Temple's bound with a proved gap for tetravinylethylene in the Hubbard model

The molecule is C₁₀H₁₂, with the SMILES C=CC(C=C)=C(C=C)C=C. Its 10 carbons, numbered in that order, have one π orbital each, and the nine bonds are 1–2–3–4–5, 6–7–8, 9–10, 3–6 and 6–9. The Hamiltonian is H = −t Σ hᵢⱼ + U Σ nᵢ↑nᵢ↓, where hᵢⱼ = Σσ (c†ᵢσ cⱼσ + h.c.) hops along a bond. Here t = 1 and U = 0.5, so energies are in units of t.

With 10 π electrons and total spin 0, this finite lattice model has 19,404 multiplets, with energies E₀ ≤ E₁ ≤ …. We bound E₀ from both sides, using only products of the Hamiltonian with vectors.

Bounds are rounded outwards: lower ones (including Temple's ρ) down, and upper ones (the mean energies) up. Differences and percentages come from the printed numbers.

Temple's inequality says that a state with mean energy m and variance σ² gives E₀ ≥ m − σ²/(ρ − m), provided that m < ρ ≤ E₁. It follows from ⟨(H − E₀)(H − ρ)⟩ ≥ 0. A Ritz value for E₁ is an upper bound, so it can't serve as ρ. But the repulsion is positive, so no level Eⱼ falls as U grows, and at U = 0 all are known. The Hückel levels are ±2.1701, ±1.4812, ±1 (twice) and ±0.3111. Listing their occupations from the lowest up, the free singlets begin:

level | occupations | energy
E₀ | 22222 | −11.9248
E₁ | 222211 | −11.3026
E₂ | 222202 | −10.6804
E₃–E₆ | 2222101, 22221001, 221221, … | −10.6137
E₇–E₈ | 222210001, 212221 | −10.1325

The free E₁ gives ρ = −11.303, but at U = 0.5 the best trial state has m = −10.732442, which is above it. So start from E₇ ≥ −10.133 and raise U in steps, with the start and the steps planned from the numerical low spectrum up to the final U. Eⱼ ≥ x means that at most j levels lie below x, so finding i of them in a window under x leaves at most j − i below the window, there and at all larger U. Residuals verify each value to 10⁻⁴ (0.1 s in all, without the planning).

U | known | eigenvalues found below that | conclusion
0.15 | E₇ ≥ −10.133 | −10.2159, −10.2159, −10.2445, −10.2445, −10.3101 | E₂ ≥ −10.311
0.35 | E₂ ≥ −10.311 | −10.3993 | E₁ ≥ −10.400

So ρ = −10.400 is valid at U = 0.5, whereas such a chain from E₂ is estimated to end near −10.78. The trial states are Lanczos vectors grown from the free ground singlet, which has Σ⟨nᵢ↑nᵢ↓⟩ = 10×0.250 = 2.500, and so m ≈ −11.9248 + 0.5×2.500. The tridiagonal matrix begins with −10.68, −5.88, −4.74, −3.72, −2.22 on its diagonal and 0.49, 1.67, 2.74, 3.77 beside it. Lehmann's bound is Temple's for the vector of the same Krylov space that makes it highest. Widths are shares of the 0.0577 that m gains in all.

Lanczos steps | m ≥ E₀ | σ² | ρ − m | Temple | width | Lehmann | width
0 | −10.6747 | 0.243 | 0.2747 | −11.56 | 1534% | −11.56 | 1534%
1 | −10.7249 | 0.0287 | 0.3249 | −10.814 | 154% | −10.804 | 137%
2 | −10.730 | 0.00733 | 0.330 | −10.753 | 40% | −10.748 | 31%
3 | −10.73151 | 0.00328 | 0.33151 | −10.7415 | 17% | −10.7376 | 11%
4 | −10.73206 | 0.00146 | 0.33206 | −10.7365 | 7.7% | −10.7346 | 4.4%
6 | −10.732386 | 0.000301 | 0.332386 | −10.73330 | 1.6% | −10.73287 | 0.84%
8 | −10.7324368 | 0.0000443 | 0.3324368 | −10.73258 | 0.25% | −10.732516 | 0.14%
10 | −10.732442 | 0.0000028 | 0.332442 | −10.732451 | 0.016% | −10.732449 | 0.012%

Taking E₀ ≈ −10.732442, after one step the upper bound is off by 0.0075 and Temple's by 0.082. The inequality allows the admixed states to sit at ρ, 0.332 above E₀, while their typical excitation energy σ²/(m − E₀) is 0.0287/0.0075 ≈ 3.8. The numerical E₁ ≈ −10.026 in place of ρ would narrow Temple's last bracket by a factor of 2.13. Temple's last bound is −10.732451, and Lehmann's best gives −10.732449 ≤ E₀ ≤ −10.732442. This singlet is nondegenerate, with the next at least 0.332442 higher.